Two electrons in an elliptic quantum dot

Two electrons in a trap with frequencies 1 and 2 have the relative Hamiltonian H = p² + ¼[x² + 4y²] + λ/r on ℝ², in oscillator units, with λ = 14. E₁ ≤ E₂ ≤ … are its triplet levels that are odd in x and even in y.

Bounds, including ρ, are rounded outwards (lower ones down, upper ones up). Gaps come from the printed numbers.

At λ = 0, the levels (i + ½) + 2(j + ½), with i odd and j even, begin with 2.5 at (1, 0), 4.5 at (3, 0), 6.5 at (1, 2), 6.5 at (5, 0), 8.5 at (3, 2), 8.5 at (7, 0), 10.5 at (1, 4), 10.5 at (5, 2), 10.5 at (9, 0) and 12.5 at (3, 4). The tangent 14/r ≥ 21/3.15 − 7r²/3.15³ takes 0.8958 off each squared trap frequency, leaving modes 0.3228 and 1.7619. So E₁ ≥ 8.031 from 6.6667 + 1.5 × 0.3228 + 0.5 × 1.7619 and E₂ ≥ 8.677 from 6.6667 + 3.5 × 0.3228 + 0.5 × 1.7619.

Trial functions are rᵏ cos lθ exp(−0.35r²), with θ the angle from the x axis and |l| ≤ k ≤ D. H sends rᵏ to (l² − k²)rᵏ⁻² + λrᵏ⁻¹ + (1.4k + 1.4)rᵏ + (0.51 − 0.75 cos²θ)rᵏ⁺², and between l = 1, 3 and 5, cos²θ has diagonal 3/4, 1/2, 1/2 and couplings 1/4 and 1/4.

Levels rise with λ, and if Eₙ₊₁ ≥ ρ, a state with mean η < ρ and variance σ² proves Eₙ ≥ η − σ²/(ρ − η). So start from E₁₀ ≥ 12.5, and raise λ while the Ritz value of E₉ (D = 28) stays under that.
λ | Ritz values just below η | η − σ²/(ρ − η) | from here on
4.25 | 10.06, 10.40, 11.89, 12.16 | 12.3880 − (2.1×10⁻⁸)/(12.5 − 12.3880) | E₉ ≥ 12.387
4.75 | 8.80, 10.24, 10.61, 12.05 | 12.3484 − (1.9×10⁻⁸)/(12.387 − 12.3484) | E₈ ≥ 12.348
5.5 | 8.80, 9.12, 10.50, 10.91 | 12.2845 − (1.7×10⁻⁹)/(12.348 − 12.2845) | E₇ ≥ 12.284
9 | 8.57, 10.14, 10.50, 11.71 | 12.2549 − (7.3×10⁻⁹)/(12.284 − 12.2549) | E₆ ≥ 12.254
10.5 | 7.44, 9.13, 10.68, 11.05 | 12.2206 − (7.4×10⁻¹⁰)/(12.254 − 12.2206) | E₅ ≥ 12.22
13.75 | 8.57, 10.26, 11.81 | 12.1511 − (8.7×10⁻¹⁰)/(12.22 − 12.1511) | E₄ ≥ 12.151

At λ = 14, take ρ = 12.151. On the lowest three Ritz vectors, each negative eigenvalue μ of H − ρ against (H − ρ)² gives one of Lehmann's lower bounds ρ + 1/μ, from E₃ down. E₁'s gap is relative to its Coulomb shift 6.15.
D | functions | E₃ | E₂ | E₁ | σ² for E₁ | gap | time
4 | 6 | [8.95, 13.19] | [−40.24, 11.99] | ≤ 8.983 | 1.7 | – | 7 ms
6 | 12 | [9.45, 12.34] | [8.40, 10.77] | ≤ 8.706 | 0.39 | – | 10 ms
8 | 20 | [10.24, 12.04] | [8.64, 10.43] | [4.40, 8.66] | 0.063 | 69% | 10 ms
12 | 42 | [11.58, 11.90] | [10.330, 10.343] | [8.64975, 8.64996] | 0.00067 | 0.0034% | 20 ms
16 | 72 | [11.8873, 11.8921] | [10.340617, 10.340717] | [8.6499116, 8.6499129] | 3.9×10⁻⁶ | 2.1×10⁻⁵% | 40 ms
24 | 156 | [11.89197456, 11.89197481] | [10.340706883, 10.340706887] | [8.649912604, 8.649912605] | 5.2×10⁻¹¹ | 1.6×10⁻⁸% | 0.11 s
For E₁ alone, ρ = 8.677 would have served too. E₁'s trial state has weights 0.7121, 0.2407, 0.0418, 0.0049, 0.0004 in l = 1, 3, 5, 7, 9, and under 0.0001 in each other l.